The three lowest [3,1]S° levels of four electrons on a many-valley donor of charge 18, by Lehmann's method

In an isotropic effective-mass model, four electrons with spin and valley labels are bound to a fixed charge Z = 18. In the continuum and in effective hartree, H = Σᵢ(pᵢ²/2 − 18/rᵢ) + Σᵢ<ⱼ 1/rᵢⱼ. The sector [3,1]S° has an orbital function of Young symmetry [3,1] (three electrons can share an orbital, but not four), L = 0 and odd parity, with multiplets at E₁ ≤ E₂ ≤ …. Enclose E₁, E₂ and E₃.

Bounds and ranges are rounded outwards (lower ends down, upper ends up), with c and η rounded up. Gaps and the last table's ranges come from the printed numbers.

For a large nuclear charge Z, first-order perturbation theory gives:
order as Z → ∞ | configuration | energy | at Z = 18
1 | 1s2p²3p | −(29/36)Z² + 0.9500Z | −243.90
2 | 1s2p²4p | −(25/32)Z² + 0.8348Z | −238.10
3 | 1s2p²5p | −(77/100)Z² + 0.7771Z | −235.49
4 | 1s2p²6p | −(55/72)Z² + 0.7446Z | −234.10

Lehmann's method needs a proved count of the [3,1]S° levels below some ρ. Bazley's inequality 1/r₁₂ ≥ P(P r₁₂ P)⁻¹P gives solvable Hamiltonians below H, where P projects on pairs from a set of hydrogenic and compact Slater-type orbitals. All omitted orbitals of each l are lowered to the first of them (marked ≥) and feel no repulsion, so the lowest state that uses one is infinitely degenerate, and caps every bound.
orbitals | states | cap (core + omitted orbitals) | E₁ ≥ | E₂ ≥ | E₃ ≥ | E₄ ≥
no repulsion | – | – | −261 | −253.125 | −249.48 | −247.5
1s, 2p–6p | 50 | [2,1]Pᵉ + ≥7p at −236.287 | −246.610 | −240.516 | −237.768 | −236.287
1s, 2p–6p + 2 compact | 180 | [2,1]Pᵉ + ≥7p at −235.501 | −245.644 | −239.647 | −236.948 | −235.501
1s, 2p–6p + 5 compact | 812 | [2,1]Pᵉ + ≥7p at −235.076 | −245.147 | −239.168 | −236.485 | −235.076
1s, 2p–7p + 9 compact | 3658 | [1,1]P° + ≥3d, ≥3d at −234.537 | −244.979 | −239.020 | −236.340 | −234.908
1s, 2p–7p + 25 compact | 58668 | [1,1]P° + ≥3d, ≥3d at −234.519 | −244.811 | −238.889 | −236.209 | −234.777

From above, 500 Gaussians exp(−Σ aᵢⱼ rᵢ·rⱼ) times u·(v × w), with u, v and w linear in the rᵢ, projected on [3,1]S°, give E₁ ≤ −244.7041, E₂ ≤ −238.7835 and E₃ ≤ −236.109. E₁ and E₂ are at least 5.8 apart; E₂ and E₃ are at least 2.5 apart; E₃ and E₄ are at least 1.3 apart. So exactly three levels lie below ρ = −234.777.

If (H − x)(H − ρ)/(H + c) is negative on a j-dimensional trial space, with H + c > 0, at least j levels lie between x and ρ. For normalized Ritz vectors ψᵢ with values Uᵢ, the inverse is needed only on Rᵢ = (H − Uᵢ)ψᵢ, and only from above (Goerisch). Split H into kinetic and potential energy, T + V. In this sector H ≥ −244.811, so a dilation gives 0.83T + V ≥ −244.811/0.83. Hence H + c ≥ 0.17(T + 40) for c = 301.8 ≥ 0.17 × 40 + 244.811/0.83. Heat kernels then give a matrix η ≥ ⟨Rᵢ,(T + 40)⁻¹Rⱼ⟩. As (ρ + c)/0.17 ≤ 395, level i loses about 395ηᵢᵢ/(ρ − Uᵢ) while that is well below the spacings. Otherwise a higher vector's loss can drag down the levels beneath it. The proved bounds solve the whole 3×3 problem, in ball arithmetic.
25 Gaussians (4.5 s): U = −243.782, −237.527, −234.420. The last isn't below ρ, so this count gives no lower bound.
70 Gaussians (21 s):
  U₁ = −244.604, ‖R₁‖² = 4950, η₁₁ = 0.0775, proved E₁ ≥ −255.6
  U₂ = −238.679, ‖R₂‖² = 5620, η₂₂ = 0.0841, proved E₂ ≥ −247.67
  U₃ = −236.004, ‖R₃‖² = 6910, η₃₃ = 0.0862, proved E₃ ≥ −245.95
200 Gaussians (130 s):
  U₁ = −244.698, ‖R₁‖² = 1830, loss ≈ 395 × 0.00563/9.92 = 0.22, proved E₁ ≥ −244.922
  U₂ = −238.775, ‖R₂‖² = 1910, loss ≈ 395 × 0.00666/4.00 = 0.66, proved E₂ ≥ −239.439
  U₃ = −236.100, ‖R₃‖² = 1920, loss ≈ 395 × 0.00712/1.32 = 2.1, proved E₃ ≥ −238.14
500 Gaussians (800 s):
  U₁ = −244.7041, ‖R₁‖² = 409, loss ≈ 395 × 5.69×10⁻⁴/9.93 = 0.023, proved E₁ ≥ −244.7268
  U₂ = −238.7835, ‖R₂‖² = 695, loss ≈ 395 × 6.47×10⁻⁴/4.01 = 0.064, proved E₂ ≥ −238.8474
  U₃ = −236.109, ‖R₃‖² = 727, loss ≈ 395 × 7.83×10⁻⁴/1.33 = 0.23, proved E₃ ≥ −236.340

Lower bounds with 500 Gaussians, and gaps relative to binding energies of about 13.2, 7.31 and 4.64:
method | E₁ | E₂ | E₃
comparison Hamiltonian | −244.811 (0.81%) | −238.889 (1.4%) | −236.209 (2.2%)
Lehmann without the weight 1/(H + c) | −783 (4100%) | −414 (2400%) | −284.1 (1000%)
one vector, ρ = the next comparison level | −244.7401 (0.27%) | −238.8802 (1.3%) | −236.341 (5.0%)
one vector, ρ = the bound just proved for the level above | −244.7400 (0.27%) | −238.886 (1.4%) | −236.341 (5.0%)
all three vectors together | −244.7268 (0.17%) | −238.8474 (0.87%) | −236.340 (5.0%)
For E₁, moving ρ from −238.889 to −234.777 by including the higher vectors narrows the gap by a factor of 1.6.

Only a core of unnatural parity couples with a free electron to S°. The [3,1]S° continuum starts at the lowest [2,1]Pᵉ level of three electrons, which a separate calculation puts in [−231.560, −231.470]. The best enclosures follow, with each binding energy also written as 112.5/ν². The last two columns are the trial states', and uncertified.
i | Eᵢ | Eᵢ − E₁ | binding | ν | ⟨Σrᵢ⟩ | repulsion
1 | [−244.7268, −244.7041] | 0 | [13.14, 13.26] | [2.912, 2.927] | 1.48 | 15.49
2 | [−238.8474, −238.7835] | [5.856, 5.944] | [7.22, 7.38] | [3.904, 3.948] | 2.16 | 13.66
3 | [−236.209, −236.109] | [8.49, 8.62] | [4.54, 4.74] | [4.87, 4.98] | 3.05 | 12.75